A Delsarte–Yudin test of an eigenspace embedding of the dual polar graph of Sp(6, 2) as a ground state of 1/r⁴ on S⁸³

N = 135 classical particles lie on the unit sphere in ℝ⁸⁴, and r is the chord between two. The energy E sums 1/r⁴ over all 9045 pairs, and E₀ is its minimum. The candidate is the vertices of the dual polar graph of Sp(6, 2), which is distance-regular with intersection array {14, 12, 8; 1, 3, 7}, projected on the eigenspace −1 of its adjacency matrix and normalized.

Bounds are rounded outwards (lower ones down, upper ones up). Unlike other decimals, differences from a bound (also as percentages) use its printed value.

A vertex has 14, 56, 64 others at graph distances 1, 2, 3. The eigenvalue equation for the inner products t_i at distance i reads 14t₁ = −1, 1 + t₁ + 12t₂ = −t₁, 3t₁ + 3t₂ + 8t₃ = −t₂, so they are −1/14, −1/14, 1/16. Their squares sum to 45/28 over all vertices, which confirms the dimension 135/(45/28) = 84.

With t = x·y = 1 − r²/2, a pair has f(t) = 1/(2 − 2t)². The zonal polynomials of S⁸³ are P₁ = t, P₂ = (84t² − 1)/83, P₃ = (86t³ − 3t)/83, … Decimals are calculated from unrounded values, and then rounded.
t | partners n | f | P₂ | P₃
−1/14 | 70 | 49/225 | −4/581 | 251/113876
1/16 | 64 | 64/225 | −43/5312 | −341/169984
So E/N = ½ Σ n f = 3763/225. The candidate's structure factors S_k = 1 + Σ n P_k are S₁ = 0, S₂ = 0, S₃ = 133515/130144, so it's a 2-design. Any configuration's S_k are sums of squares, and for h = Σ c_k P_k,
2E/N = 135c₀ − h(1) + Σ n (f − h) + Σ_(k≥1) c_k S_k.
A bound needs h ≤ f and c₁, c₂, … ≥ 0.

Interpolating f at its own −1/14, −1/14, 1/16, 1/16 gives Newton coefficients 49/225, 1372/3375, 34496/50625, 50176/50625, and h = 39341/151875 + 0.534643 P₁ + (114208/151875) P₂ + 0.956557 P₃. It proves E₀/N ≥ 16.233, and misses the candidate by (c₃S₃)/2 ≈ 0.491.

In an ideal 2-design, the 134 partners would have Σt = −1, Σt² = 17/28. Radau quadrature puts them at −1 and the root of 3724t + 11, that is at −1, −0.003, with weights 0.61, 133.39. Let h touch f nearby. The divided differences of f at −1, 0, 0 are
order 0: 1/16, 1/4, 1/4
order 1: 3/16, 1/2
order 2: 5/16
Newton's products expand as
t + 1 = 1 + P₁
(t + 1)t = 1/84 + P₁ + (83/84) P₂
So h = 341/1344 + (1/2) P₁ + (415/1344) P₂. The slack f − h = (1/16)(t + 1)t²(7 − 5t)/(1 − t)² is nonnegative on [−1, 1). Hence E₀/N ≥ (135c₀ − h(1))/2 = (135 × 341/1344 − 17/16)/2, and
16.594 ≤ E₀/N ≤ 16.725.

These bounds differ by 0.131, which is 20% of the 0.662 saved over random positions. Of the slack, 51.3% comes from t = −1/14 and 48.7% from t = 1/16.

Lower degrees give 16.50 (degree 1, contacts at −0.007).